Extending a lower bound as orbitals are added: 6 electrons in 6 orbitals of formaldonitrone with its N–O bond stretched to 1.65 Å

Formaldonitrone (CH₃NO, SMILES C=[NH+][O-]), with its N–O bond stretched from 1.24 to 1.65 Å. Bond lengths in Å: C–N 1.29; N–H6 1.04. We keep 6 electrons in 6 localized RHF/def2-SVP orbitals, and freeze the other 18. Filled in the mean field: 1 = σ(N–H6), 2 = σ(N–O), 3 = π(C–N). Empty: 4 = π*(C–N), 5 = σ*(N–O), 6 = σ*(N–H6).

Let a_p and b_p remove an up and a down electron from orbital p, and E_pq = a_p†a_q + b_p†b_q. Then H = Σ h_pq E_pq + ½ Σ (pq|rs) (E_pq E_rs − δ_qr E_ps) is defined by these rounded integrals, with h_pq = h_qp and (pq|rs) = (qp|rs) = (rs|pq). Any others are set to zero. That can drop small repulsion integrals, apart from their mean field, which we add to h. With that and the rounding, this H is only a model of the active space. Energies are in millihartree.
h11 = −3433, h22 = −3262, h33 = −2797, h44 = −2328, h55 = −2055, h66 = −2376, h12 = −196, h15 = 48, h16 = −478, h25 = −518, h26 = −58, h34 = 586, h56 = 17
(11|11) = 764, (11|22) = 482, (11|33) = 460, (11|44) = 423, (11|55) = 359, (11|66) = 672, (22|22) = 712, (22|33) = 455, (22|44) = 427, (22|55) = 578, (22|66) = 455, (33|33) = 514, (33|44) = 497, (33|55) = 339, (33|66) = 422, (44|44) = 526, (44|55) = 326, (44|66) = 390, (55|55) = 715, (55|66) = 339, (66|66) = 658
(12|12) = 27, (13|13) = 26, (14|14) = 21, (15|15) = 16, (16|16) = 168, (23|23) = 32, (24|24) = 30, (25|25) = 157, (26|26) = 24, (34|34) = 151, (35|35) = 9, (36|36) = 14, (45|45) = 10, (46|46) = 14, (56|56) = 12
(11|12) = 47, (11|15) = −25, (11|16) = 56, (11|25) = 117, (11|26) = 34, (11|34) = −141, (22|12) = 14, (22|15) = 15, (22|16) = 127, (22|25) = 97, (22|34) = −148, (22|56) = −8, (33|15) = −18, (33|16) = 103, (33|25) = 106, (33|34) = −60, (33|56) = −16, (44|12) = 8, (44|15) = −14, (44|16) = 97, (44|25) = 95, (44|56) = −14, (55|12) = −9, (55|15) = 37, (55|16) = 78, (55|25) = −88, (55|34) = −93, (66|12) = 33, (66|15) = −23, (66|16) = 11, (66|25) = 111, (66|26) = 26, (66|34) = −126
(12|15) = 10, (12|16) = 10, (12|25) = 17, (12|26) = 23, (12|34) = −18, (12|56) = 13, (13|14) = −22, (13|23) = 12, (13|24) = −13, (13|36) = 15, (13|46) = −16, (14|23) = −13, (14|24) = 14, (14|36) = −14, (14|46) = 15, (15|25) = −22, (15|26) = 10, (15|56) = 9, (16|25) = 53, (16|34) = −55, (16|56) = −14, (23|24) = −30, (23|35) = 16, (23|45) = −16, (23|46) = −9, (24|35) = −15, (24|36) = −8, (24|45) = 16, (24|46) = 10, (25|34) = −52, (26|34) = −11, (26|56) = 14, (35|45) = −9, (36|46) = −13

We have numbered the empty orbitals roughly in order of falling occupation, from a preliminary diagonalization of the whole active space. We begin with orbitals 1 to 4, dropping every term of H that has another, and then bring back the others one at a time. H, E₀, the operators and the sums over orbitals always refer to the orbitals kept so far.

E₀ is the lowest energy of this finite-basis H for 6 electrons with total spin 0. ⟨H⟩ is linear in the moments γ_pq = ⟨E_pq⟩ and Γ(pq|rs) = ⟨E_pq E_rs⟩ − δ_qr γ_ps, the spin-free one- and two-electron reduced density matrices (RDMs). As H is real, we can take the state to be real, with γ_pq = γ_qp and Γ(pq|rs) = Γ(rs|pq) = Γ(qp|sr). Minimizing ⟨H⟩ over all values of the moments that meet a chosen set of necessary conditions is a semidefinite program, and gives a lower bound (the variational 2-RDM method, or bootstrap).

Our operators are the excitations E_pq, the triplet excitations M_pq = √6 b_p†a_q, the singlet pairs S_pq = b_q a_p + b_p a_q, the triplet pairs T_pq = √6 a_q a_p, the hole pairs S† and T†, and c_p = √2 a_p and c†. The square roots only clear fractions. Averaging a state over all directions of its spin leaves γ and Γ unchanged, so we always do so, for trial states too. Then γ and Γ determine the averages of our operators' products.

The N-representability conditions that we impose are:
- Sum rules, two for the number of electrons and one for the total spin: Σ γ_pp = 6, Σ_r Γ(pq|rr) = 5γ_pq and Σ_r Γ(pr|rq) = −γ_pq.
- Box bounds: 0 ≤ γ_pp ≤ 2, 0 ≤ Γ(pp|qq) ≤ 4, and any other γ is within ±1 and Γ within ±2.
- ⟨A†A⟩ ≥ 0 for each single operator A above.
- The square O†O has ⟨O†O⟩ ≥ 0 for every real combination O of the operators in a chosen basis, so that their moment matrix ⟨A†B⟩ is positive semidefinite. It has a block for each type of operator, and the constant 1 counts as type E. Complete blocks give the P (S, T), Q (S†, T†) and G (E, M) conditions. With only two holes, as at the start, Q alone would already be exact.

This H is small enough to diagonalize, so we do that first. To make a trial state, we take the main kets of the exact lowest state, and optimize and round their amplitudes. This trial state, which we don't normalize, gives an upper bound. In its kets, pq creates the singlet pair a_p†b_q† + a_q†b_p†, and pp creates a_p†b_p†.
ψ = 50|11 22 33⟩ − 10|11 22 44⟩ + |11 22 34⟩ − |11 33 44⟩
Its energy is U ≈ −11607.937, and its correlation energy, counted from its first ket, is 32. The orbitals hold 2.00, 2.00, 1.92 and 0.08 electrons. By the gap we mean U minus the lower bound, and by a gain or loss a rise or fall of the lower bound. We also solve with complete blocks beforehand, and use that bound and E₀ to judge our progress and decide when to stop.

We start with the operators that come nearest to annihilating ψ, those whose ⟨A†A⟩ in ψ is under 0.5 times its average over all states with this number and spin:
Block E: all but the constant, E11, E22, E33, E41, E42 and E43
Block M: all but M41, M42 and M43
Block S: S14, S24, S34, S44
Block S†: all but S44†
Block T: T14, T24, T34
Block c: c4
Block c†: all but c4†
The bound is then −12036.

At each step we look for single operators or small groups that would rule out the current minimizer, and shortlist them, mainly by cheap estimates that use ψ. We try each candidate by solving again, and keep the one that raises the bound most per operator. Those that we show or work through are picked afterwards: the winner, and a sample that favours large gains and violations. Choices are made before rounding, and ties or very near ties are broken arbitrarily. Gains, losses and computed bounds follow from the rounded gaps, so a very small gain or loss shows as zero. Moments, matrix entries, weights and other diagnostics are each rounded from unrounded values, so they can disagree in the last digits, or show as zero when small. Numbers are computed in floating point unless they are called proved. Proved bounds are rounded outwards, and the windows between them come from the printed numbers, as do percentages. By the minimizer we mean the optimal moments, taken near their analytic centre if they aren't unique.

The dual solution is a certificate: it writes ⟨H⟩ as the bound plus nonnegative terms, such as weighted squares. A term's slack is its value in ψ, so the slacks add up to the gap and show where the bound, or ψ, falls short. In a tight certificate, an operator's square can therefore have a large weight only if the operator nearly annihilates ψ. A certificate's split into squares isn't unique, so squares that we quote in different places can come from different splits.

Step 1. The gap is 428. We try 16 candidates.
Slack in each block or other part of the certificate, leaving out any that rounds to zero: box bounds 405, single operators 10, E 3, M 4, S 1, S† 3, T 1, c† 1.
Terms with most slack, taking at most one from each block: 151(2 + Γ(34|34)) has 244; 30(2 + Γ(24|24)) has 59; 28(2 + Γ(14|24)) has 56.
The off-diagonal moments that lower the minimizer's energy most, relative to ψ, are Γ(34|34) = −2 (−0.38 in ψ; coefficient 151 in ⟨H⟩, counting every term with this moment), Γ(24|24) = −2 (−0.04 in ψ; coefficient 30 in ⟨H⟩), Γ(14|24) = −2 (0.00 in ψ; coefficient 28 in ⟨H⟩) and Γ(14|14) = −2 (0.00 in ψ; coefficient 21 in ⟨H⟩).
As a check, we then solve for each operator not yet in block E, with these gains: the constant → 0; E11 → 0; E22 → 0; E33 → 0; E41 → 96; E42 → 114; E43 → 252.
And for each not yet in block M: M41 → 97; M42 → 115; M43 → 270.
And for each not yet in block S: S11 → 41; S12 → 55; S13 → 0; S22 → 59; S23 → 0; S33 → 270.
And for each not yet in block S†: S44† → 428.
The best of these is also the best of our candidates. We keep S44†, which puts a singlet pair into π*(C–N). To see why S33† and S44† go together, note that S33†|11 22 44⟩ = S44†|11 22 33⟩. These kets have amplitudes −10 and 50 in ψ, so they cancel in S33† + 0.2 S44†. Its square averages to 0 in ψ, against 0.15 for S33† alone. The new certificate has S44† in the square of S33† + 0.21 S44† + 0.2 S22† + 0.19 S12† + …, with weight 177, and its cross terms with S44† supply all of the coefficient 151 of Γ(34|34) in ⟨H⟩.

With 1 operator added, the gap is 0.318. We stop here, and accept this gap against the 0.318 that complete blocks would leave. We try removing each operator in turn, and drop 25 that add little. We keep these, with a gap of 0.322:
Complete blocks: S†
Block E: E13, E23, E31
Block M: M12, M13, M14, M21, M33, M34

The sum-of-squares certificate for the conditions that we chose, rounded to rational numbers and verified in exact arithmetic, proves E₀ ≥ −11608.260.

With the trial state, we have proved −11608.260 ≤ E₀ ≤ −11607.936, a window of 0.324, or 1.0% of ψ's correlation energy. Our earlier diagonalization gave E₀ ≈ −11608.255, so the lower bound is off by 0.005 and the upper by 0.319.

Now bring back orbital 5, σ*(N–O). That can lower E₀, so the last lower bound need not hold.

As before, we first diagonalize H, solve with complete blocks, and make a trial state:
ψ = 200|11 22 33⟩ − 40|11 22 44⟩ − 22|11 33 55⟩ − 5|11 23 45⟩ − 5|11 25 33⟩ + 5|11 44 55⟩ − 5|12 33 55⟩ + 4|11 22 34⟩ + 3|11 25 34⟩ − 3|11 33 44⟩ − 2|22 33 44⟩ − 2|22 33 55⟩ + |11 34 55⟩ + |12 44 55⟩
Its energy is U ≈ −11631.232, and its correlation energy, counted from its first ket, is 55. The orbitals hold 2.00, 1.97, 1.92, 0.08 and 0.03 electrons.

With the basis that we have, the bound is −14874.

No operator in the basis acts on the new orbital yet. So for as long as box bounds account for over 30% of the gap, we try whole classes of operators that do, and keep the class that gains most per operator if it closes at least a fifth of the gap. The gap is 3243.
Slack by part: box bounds 3205, single operators 8, E 1, M 6, S† 23.
Off the diagonal, the energy is lowered most by γ34 = −1 (0.03 in ψ; coefficient 1172 in ⟨H⟩), γ25 = 0.40 (−0.04 in ψ; coefficient −1036 in ⟨H⟩) and Γ(11|25) = −2 (−0.08 in ψ; coefficient 234 in ⟨H⟩).
add | gain
E15, E25, E35, E45 | 319
E15, E25, E35, E45, E51, E52, E53, E54, E55 | 1821
E51, E52, E53, E54 | 124
M15, M25, M35, M45 | 755
M15, M25, M35, M45, M51, M52, M53, M54, M55 | 2416
M51, M52, M53, M54 | 586
S15, S25, S35, S45, S55 | 1152
S15†, S25†, S35†, S45†, S55† | 2424
T15, T25, T35, T45 | 111
T15†, T25†, T35†, T45† | 74
We keep S15†, S25†, S35†, S45† and S55†.

The gap is 819.
Slack by part: box bounds 686, single operators 7, M 3, S† 123.
Terms with most slack: 69(2 + Γ(23|45)) has 141; 68(2 − Γ(35|54)) has 136; 40(2 − Γ(25|34)) has 76.
Off the diagonal, the energy is lowered most by Γ(22|34) = 1.96 (0.06 in ψ; coefficient −296 in ⟨H⟩), Γ(11|25) = −1.92 (−0.08 in ψ; coefficient 234 in ⟨H⟩), Γ(25|43) = 2 (−0.03 in ψ; coefficient −104 in ⟨H⟩) and Γ(25|34) = 2 (0.11 in ψ; coefficient −104 in ⟨H⟩).
add | gain
E15, E25, E35, E45 | 220
E15, E25, E35, E45, E51, E52, E53, E54, E55 | 440
E51, E52, E53, E54 | 219
M15, M25, M35, M45 | 428
M15, M25, M35, M45, M51, M52, M53, M54, M55 | 544
M51, M52, M53, M54 | 95
S15, S25, S35, S45, S55 | 107
T15, T25, T35, T45 | 192
T15†, T25†, T35†, T45† | 136
We keep M15, M25, M35 and M45.

The gap is 391.
Off the diagonal, the energy is lowered most by γ25 = 0.18 (−0.04 in ψ; coefficient −1036 in ⟨H⟩), Γ(25|34) = 2 (0.11 in ψ; coefficient −104 in ⟨H⟩), γ34 = −0.10 (0.03 in ψ; coefficient 1172 in ⟨H⟩) and Γ(22|34) = 0.45 (0.06 in ψ; coefficient −296 in ⟨H⟩).
add | gain
E15, E25, E35, E45 | 24
E15, E25, E35, E45, E51, E52, E53, E54, E55 | 167
E51, E52, E53, E54 | 22
M51, M52, M53, M54 | 50
M51, M52, M53, M54, M55 | 116
S15, S25, S35, S45, S55 | 62
T15, T25, T35, T45 | 11
T15†, T25†, T35†, T45† | 23
We keep M51, M52, M53, M54 and M55.

We try the classes once more, but the one that gains most per operator would close less than a fifth of the gap, so we leave it out.

In tables, O combines the new operators, and perhaps some already in the basis, so that its square has a negative average at the minimizer.

Step 1. The gap is 275.4. We try 23 candidates, and show 10.
Slack by part: box bounds 122, single operators 4, M 47, S† 102.
Terms with most slack: 61(2 − Γ(25|34)) has 115; the square of M34 + 0.62 M55 − 0.43 M15 + 0.39 M12 + … with weight 43 has 36; the square of S25† − 0.53 S22† − 0.46 S33† − 0.39 S15† + … with weight 83 has 35.
Off the diagonal, the energy is lowered most by Γ(25|34) = 2 (0.11 in ψ; coefficient −104 in ⟨H⟩), γ34 = −0.13 (0.03 in ψ; coefficient 1172 in ⟨H⟩) and Γ(25|43) = 1.30 (−0.03 in ψ; coefficient −104 in ⟨H⟩).
add | O | ⟨O†O⟩ | in ψ | gain
E25, E43 | E25 − 0.7 E43 | −1.6 | 0.83 | 74.7
E34, E52 | E34 − 0.7 E52 | −1.6 | 0.90 | 69.7
E45 | E23 − 0.9 E45 | −2.6 | 0.06 | 3.3
E54 | E23 + 0.9 E54 | −1.1 | 0.17 | 34.3
M24 | M24 + M35 | −4.0 | 0.02 | 71.7
M32 | M54 − 0.8 M32 | −2.4 | 0.38 | 39.8
M42 | M35 + 0.5 M42 | −1.1 | 1.2 | 63.0
M43 | M25 + 0.9 M34 + 0.7 M55 − 0.5 M43 − 0.4 M52 | −0.66 | 1.3 | 11.3
T23, T45 | T45 + 0.6 T23 | −3.3 | 1.9 | 97.9
T23†, T45† | T23† + 0.6 T45† | −3.3 | 1.9 | 98.5
We keep M24, which moves an electron from π*(C–N) to σ(N–O) and flips its spin. Since M24 puts an electron into the nearly full σ(N–O), it nearly annihilates ψ, and its square averages to only 0.014 there. The new certificate has M24 in the square of M24 + 0.27 M53 − 0.1 M13 + 0.07 M14 + …, with weight 86, and its cross terms with M24 supply −95 of the coefficient −104 of Γ(25|34) in ⟨H⟩.

If a square averages to −v at the minimizer, forcing it up to zero should raise the bound by about kv²/2, where k is its stiffness. A new operator often gains more than that, since it allows other squares too. One extra solve gives the stiffness of every square: 1/k = gᵀ(∇²Φ)⁻¹g, where g is the gradient of that average with respect to the independent moments, and Φ = −μ Σ log det is the interior-point solver's barrier, summed over the blocks and scalar inequalities, at the central path's point with μ = gap/200. These estimates can be a poor guide, so we leave them out at steps where box bounds account for much of the gap.

Step 2. The gap is 203.7. We try 22 candidates, and show 6.
Terms with most slack: the square of M34 + 0.62 M55 − 0.4 M15 − 0.36 M52 + … with weight 53 has 61; the square of S25† − 0.43 S15† − 0.42 S22† − 0.35 S55† + … with weight 112 has 43.
add | lowest eigenvector of the enlarged matrix | eigenvalue −v | eigenvector's square in ψ | k | kv²/2 | gain
E24 | 0.8 E24 + 0.5 E23 + 0.2 E13 + … | −0.24 | 0.010 | 120 | 3.5 | 7.1
E54 | 0.7 E23 + 0.7 E54 − 0.06 E13 + … | −0.76 | 0.10 | 86 | 25 | 45.7
M22 | 0.6 M15 + 0.5 M22 − 0.4 M25 − 0.2 M55 + … | −0.10 | 0.094 | 180 | 0.9 | 3.9
M23 | 0.7 M54 + 0.6 M23 + 0.3 M24 + 0.1 M53 + … | −1.3 | 0.26 | 47 | 40 | 58.4
M32 | 0.8 M45 + 0.6 M32 − 0.2 M35 + … | −1.2 | 0.16 | 37 | 27 | 53.4
S25, S55 | 0.7 S55 − 0.7 S25 | −0.55 | 0.022 | 380 | 57 | 61.4
We keep M23, which moves an electron from π(C–N) to σ(N–O) and flips its spin. Since M23 puts an electron into the nearly full σ(N–O), it nearly annihilates ψ, and its square averages to only 0.078 there. The new certificate has M23 in the square of M24 + 0.8 M54 + 0.76 M23 + 0.29 M14 + …, with weight 47, and its cross terms with M23 supply 213 of the coefficient 1172 of γ34 in ⟨H⟩.

Steps 3 to 7, showing only what we keep:
step | gap | add | O | ⟨O†O⟩ | in ψ | gain
3 | 145.3 | E24, E53 | E24 + 0.6 E53 | −1.3 | 0.70 | 49.4
4 | 95.9 | S25, S55 | S25 − S55 | −0.73 | 0.040 | 26.2
5 | 69.7 | E25, E34, E43, E52 | E34 − 0.9 E25 + 0.5 E43 − 0.5 E52 | −1.5 | 0.38 | 42.0
6 | 27.67 | E44 | E34 + 0.5 E44 + 0.2 E43 − 0.1 E52 | −0.055 | 0.044 | 5.79
7 | 21.88 | E22, E33, E55 | E55 − 0.9 E44 + 0.7 E22 − 0.7 E33 | −0.17 | 0.015 | 11.15

With 28 operators added, the gap is 10.73. We stop here to keep the program small. We try removing each operator in turn, and drop E13, E23, E24, E31, E53, M53, S25 and S55, which add little. The gap is then 10.81.

The sum-of-squares certificate for the conditions that we chose, rounded to rational numbers and verified in exact arithmetic, proves E₀ ≥ −11642.05.

With the trial state, we have proved −11642.05 ≤ E₀ ≤ −11631.23, a window of 10.82, or 20% of ψ's correlation energy. Our earlier diagonalization gave E₀ ≈ −11631.55, so the lower bound is off by 10.50 and the upper by 0.32.

Now bring back orbital 6, σ*(N–H6).

As before, we first diagonalize H, solve with complete blocks, and make a trial state:
ψ = 200|11 22 33⟩ − 40|11 22 44⟩ − 21|11 33 55⟩ − 18|22 33 66⟩ − 5|11 23 45⟩ − 5|11 25 33⟩ − 5|16 25 33⟩ + 4|11 22 34⟩ + 4|11 44 55⟩ − 4|12 33 55⟩ − 4|13 22 46⟩ + 4|22 44 66⟩ − 3|11 33 44⟩ + 2|11 25 34⟩ − 2|11 33 66⟩ − 2|15 26 33⟩ + 2|16 22 34⟩ − 2|22 33 55⟩ + 2|33 55 66⟩ − |11 23 46⟩ − |12 33 66⟩ + |16 25 44⟩ − |16 34 55⟩ + |23 45 66⟩
Its energy is U ≈ −11653.962, and its correlation energy, counted from its first ket, is 78. The orbitals hold 1.98, 1.97, 1.92, 0.08, 0.03 and 0.02 electrons.

With the basis that we have, the bound is −15607.

The gap is 3953.
Off the diagonal, the energy is lowered most by γ16 = 0.80 (0.00 in ψ; coefficient −956 in ⟨H⟩), Γ(16|22) = −2 (0.00 in ψ; coefficient 254 in ⟨H⟩), Γ(16|33) = −2 (0.01 in ψ; coefficient 206 in ⟨H⟩) and Γ(16|16) = −2 (−0.18 in ψ; coefficient 168 in ⟨H⟩).
add | gain
E16, E26, E36, E46, E56 | 1412
E16, E26, E36, E46, E56, E61, E62, E63, E64, E65, E66 | 2537
E61, E62, E63, E64, E65 | 1055
M16, M26, M36, M46, M56 | 1797
M16, M26, M36, M46, M56, M61, M62, M63, M64, M65, M66 | 3512
M61, M62, M63, M64, M65 | 1637
S16, S26, S36, S46, S56, S66 | 510
S16†, S26†, S36†, S46†, S56†, S66† | 2714
T16, T26, T36, T46, T56 | 10
T16†, T26†, T36†, T46†, T56† | 3
We keep S16†, S26†, S36†, S46†, S56† and S66†.

The gap is 1239.
Slack by part: box bounds 1076, single operators 6, E 17, M 9, S† 131.
Off the diagonal, the energy is lowered most by Γ(16|22) = −2 (0.00 in ψ; coefficient 254 in ⟨H⟩), Γ(16|33) = −1.58 (0.01 in ψ; coefficient 206 in ⟨H⟩) and Γ(16|43) = 1.99 (−0.03 in ψ; coefficient −110 in ⟨H⟩).
add | gain
E16, E26, E36, E46, E56 | 996
E16, E26, E36, E46, E56, E61, E62, E63, E64, E65, E66 | 1137
E61, E62, E63, E64, E65 | 773
M16, M26, M36, M46, M56 | 699
M16, M26, M36, M46, M56, M61, M62, M63, M64, M65, M66 | 1014
M61, M62, M63, M64, M65 | 547
S16, S26, S36, S46, S56, S66 | 40
T16, T26, T36, T46, T56 | 12
T16†, T26†, T36†, T46†, T56† | 8
We keep E16, E26, E36, E46 and E56.

Step 1. The gap is 242.7. We try 29 candidates.
Terms with most slack: the square of S11† − 0.87 S16† + 0.61 S66† + 0.25 S22† + … with weight 54 has 62; the square of E16 + 0.55 E25 − 0.5 E55 − 0.4 E34 + … with weight 108 has 35.
Off the diagonal, the energy is lowered most by γ16 = 0.18 (0.00 in ψ; coefficient −956 in ⟨H⟩), Γ(34|66) = 0.28 (0.00 in ψ; coefficient −252 in ⟨H⟩) and Γ(13|64) = 2 (0.00 in ψ; coefficient −32 in ⟨H⟩).
As a check, we then solve for each operator not yet in block E, with these gains: the constant → 109.7; E11 → 38.0; E12 → 39.3; E13 → 8.1; E14 → 7.8; E15 → 25.0; E21 → 22.2; E23 → 4.9; E24 → 4.8; E31 → 4.4; E32 → 7.0; E35 → 0.5; E41 → 2.5; E42 → 1.0; E45 → 0.4; E51 → 6.0; E53 → 0.0; E54 → 0.0; E61 → 36.5; E62 → 6.8; E63 → 1.0; E64 → 2.3; E65 → 23.6; E66 → 57.4.
And for each not yet in block M: M11 → 3.8; M16 → 21.9; M22 → 1.6; M26 → 23.8; M31 → 0.6; M32 → 0.5; M36 → 12.8; M41 → 0.3; M42 → 1.0; M43 → 1.8; M44 → 19.3; M46 → 16.9; M53 → 0.1; M56 → 23.8; M61 → 1.7; M62 → 2.6; M63 → 2.3; M64 → 2.9; M65 → 18.0; M66 → 5.8.
The best of these is also the best of our candidates. We keep the constant.

Step 2. The gap is 133.0. We try 29 candidates, and show 9.
Terms with most slack: the square of S11† + 0.42 S66† + 0.37 S25† + 0.3 S22† + … with weight 70 has 36; the square of E16 + 0.42 E25 + 0.37 E33 − 1.21 + … with weight 166 has 20; 6.0(2 − Γ(15|62)) has 12.
Off the diagonal, the energy is lowered most by Γ(13|64) = 2 (0.00 in ψ; coefficient −32 in ⟨H⟩), Γ(12|65) = −1.99 (0.00 in ψ; coefficient 26 in ⟨H⟩), Γ(16|16) = −0.45 (−0.18 in ψ; coefficient 168 in ⟨H⟩) and Γ(23|64) = 1.97 (0.00 in ψ; coefficient −18 in ⟨H⟩).
add | eigenvector | −v | in ψ | k | kv²/2 | gain
E61 | 0.6 E16 − 0.4 E34 + 0.4 E25 + 0.3 E61 + … | −0.19 | 0.10 | 1300 | 23 | 33.8
M43 | 0.8 M34 − 0.5 M25 − 0.2 M43 + 0.1 M52 + … | −0.20 | 0.041 | 110 | 2.2 | 4.7
M46 | 0.7 M46 − 0.4 M23 + 0.4 M54 − 0.4 M13 + … | −3.4 | 0.07 | 1.7 | 10 | 15.5
M56 | 0.7 M56 − 0.5 M55 + 0.5 M12 − 0.07 M15 + … | −2.9 | 0.06 | 16 | 67 | 31.7
M62 | 0.7 M15 − 0.5 M55 − 0.3 M34 − 0.1 M62 + … | −0.10 | 0.19 | 140 | 0.7 | 2.3
M65 | 0.7 M65 + 0.6 M21 − 0.3 M55 − 0.1 M34 + … | −2.3 | 0.08 | 19 | 50 | 27.1
M66 | 0.6 M66 − 0.4 M33 + 0.4 M55 + 0.3 M21 + … | −0.13 | 0.036 | 95 | 0.8 | 2.6
T16, T25 | 0.7 T16 + 0.7 T25 | −3.9 | <0.01 | 7.6 | 58 | 11.9
T16†, T25† | 0.7 T25† + 0.7 T16† | −3.9 | <0.01 | 7.5 | 57 | 11.7
We keep E61, which moves an electron from σ(N–H6) to σ*(N–H6). The new certificate has E61 in the square of E16 + 0.55 E25 + 0.24 E61 − 1.05 + …, with weight 171, and its cross terms with E61 supply 82 of the coefficient 168 of Γ(16|16) in ⟨H⟩.

Step 3. The gap is 99.2. We try 29 candidates, and show 10.
Slack by part: box bounds 24, single operators 3, E 23, M 4, S† 45.
Off the diagonal, the energy is lowered most by Γ(13|64) = 2 (0.00 in ψ; coefficient −32 in ⟨H⟩), Γ(12|65) = −1.99 (0.00 in ψ; coefficient 26 in ⟨H⟩) and Γ(23|64) = 1.98 (0.00 in ψ; coefficient −18 in ⟨H⟩).
add | eigenvector | −v | in ψ | k | kv²/2 | gain
E12 | 0.7 E12 + 0.7 E56 − 0.05 E33 − 0.04 E22 + … | −2.0 | 0.06 | 39 | 78 | 13.3
E14 | 0.7 E36 + 0.7 E14 + … | −2.0 | <0.01 | 18 | 36 | 8.0
E23 | 0.7 E46 − 0.7 E23 + … | −1.9 | 0.03 | 5.3 | 10 | 4.3
E54 | 0.7 E46 − 0.7 E54 − 0.08 E36 | −0.52 | 0.052 | 5.2 | 0.7 | 0.6
M46 | 0.7 M46 − 0.4 M23 − 0.4 M13 + 0.4 M54 + … | −3.3 | 0.07 | 2.1 | 11 | 15.6
M46, M64 | 0.7 M46 − 0.6 M64 − 0.2 M23 − 0.2 M13 + … | −5.9 | 0.13 | 1.4 | 24 | 35.6
M56 | 0.7 M56 + 0.5 M12 − 0.5 M55 + 0.06 M34 + … | −2.7 | 0.06 | 21 | 77 | 29.2
M65 | 0.7 M65 + 0.6 M21 − 0.3 M55 − 0.2 M34 + … | −2.2 | 0.08 | 20 | 48 | 25.7
T16, T25 | 0.7 T16 + 0.7 T25 | −4.0 | <0.01 | 10 | 80 | 11.9
T16†, T25† | 0.7 T16† + 0.7 T25† | −4.0 | <0.01 | 10 | 80 | 11.9
We keep M56, which moves an electron from σ*(N–H6) to σ*(N–O) and flips its spin.

Steps 4 to 13, showing only what we keep:
step | gap | add | O | ⟨O†O⟩ | in ψ | gain
4 | 70.0 | M46 | M23 − M46 | −3.9 | 0.13 | 15.7
5 | 54.3 | E64 | E46 + E64 | −3.2 | 0.11 | 9.2
6 | 45.1 | E65 | E56 + E65 | −3.0 | 0.06 | 8.6
7 | 36.5 | E12 | E12 − 0.6 E16 + 0.5 E65 | −0.088 | 0.022 | 4.0
8 | 32.5 | E15 | E15 − 0.7 E34 − 0.2 E43 | −0.074 | 0.011 | 4.0
9 | 28.54 | M43 | M34 − 0.7 M25 − 0.2 M43 + 0.2 M52 | −0.15 | 0.072 | 2.79
10 | 25.75 | E21 | E21 − E34 + E56 − 0.4 E55 − 0.2 E43 | −0.037 | 0.030 | 1.92
11 | 23.83 | M16, M61 | M16 − 0.6 M34 + 0.2 M43 − 0.15 M61 | −0.073 | 0.040 | 3.12
12 | 20.71 | E62 | E26 − 0.8 E16 − 0.1 E61 + 0.1 E62 − 0.05 E52 | −0.012 | 0.018 | 1.52
13 | 19.19 | E51 | E15 − E25 − 0.3 E34 − 0.15 E52 + 0.1 E51 | −0.0048 | 0.017 | 0.98

With 25 operators added, the gap is 18.21. We stop here to keep the program small. We try removing each operator in turn, and drop M21, S15† and S56†, which add little. The gap is then 18.83.

The sum-of-squares certificate for the conditions that we chose, rounded to rational numbers and verified in exact arithmetic, proves E₀ ≥ −11672.80. These are some of its main squares:
weight | operator | slack
383 | E16 + 0.3 E22 + 0.28 E33 − 1.13 + … | 1.0
353 | E55 + 0.77 E22 − 0.51 E25 − 2.2 + … | 1.4
167 | E34 + 0.77 E44 + 0.72 E33 − 1.36 + … | 0.6
151 | E25 + 0.31 E12 + 0.26 E33 − 0.77 + … | 0.8
36 | M34 − 0.2 M43 + 0.13 M12 − 0.06 M15 + … | 0.3
The sum E22 + E55 counts the electrons in σ(N–O) and σ*(N–O) together, and that number fluctuates much less than its parts: its variance is 0.0025 in ψ, against 0.053 for E55 alone.

With the trial state, we have proved −11672.80 ≤ E₀ ≤ −11653.96, a window of 18.84, or 24% of ψ's correlation energy. Our earlier diagonalization gave E₀ ≈ −11655.05, so the lower bound is off by 17.75 and the upper by 1.09.

Here is a summary, with the gaps that complete blocks would leave, alone and with the T1 and T2 conditions (⟨O†O + OO†⟩ ≥ 0 for every cubic O):
orbitals | operators kept | gap | with P, Q and G | with T1 and T2 too
4 | 19 | 0.322 | 0.318 | 0.318
5 | 39 | 10.81 | 2.419 | 0.357
6 | 61 | 18.83 | 7.28 | 1.281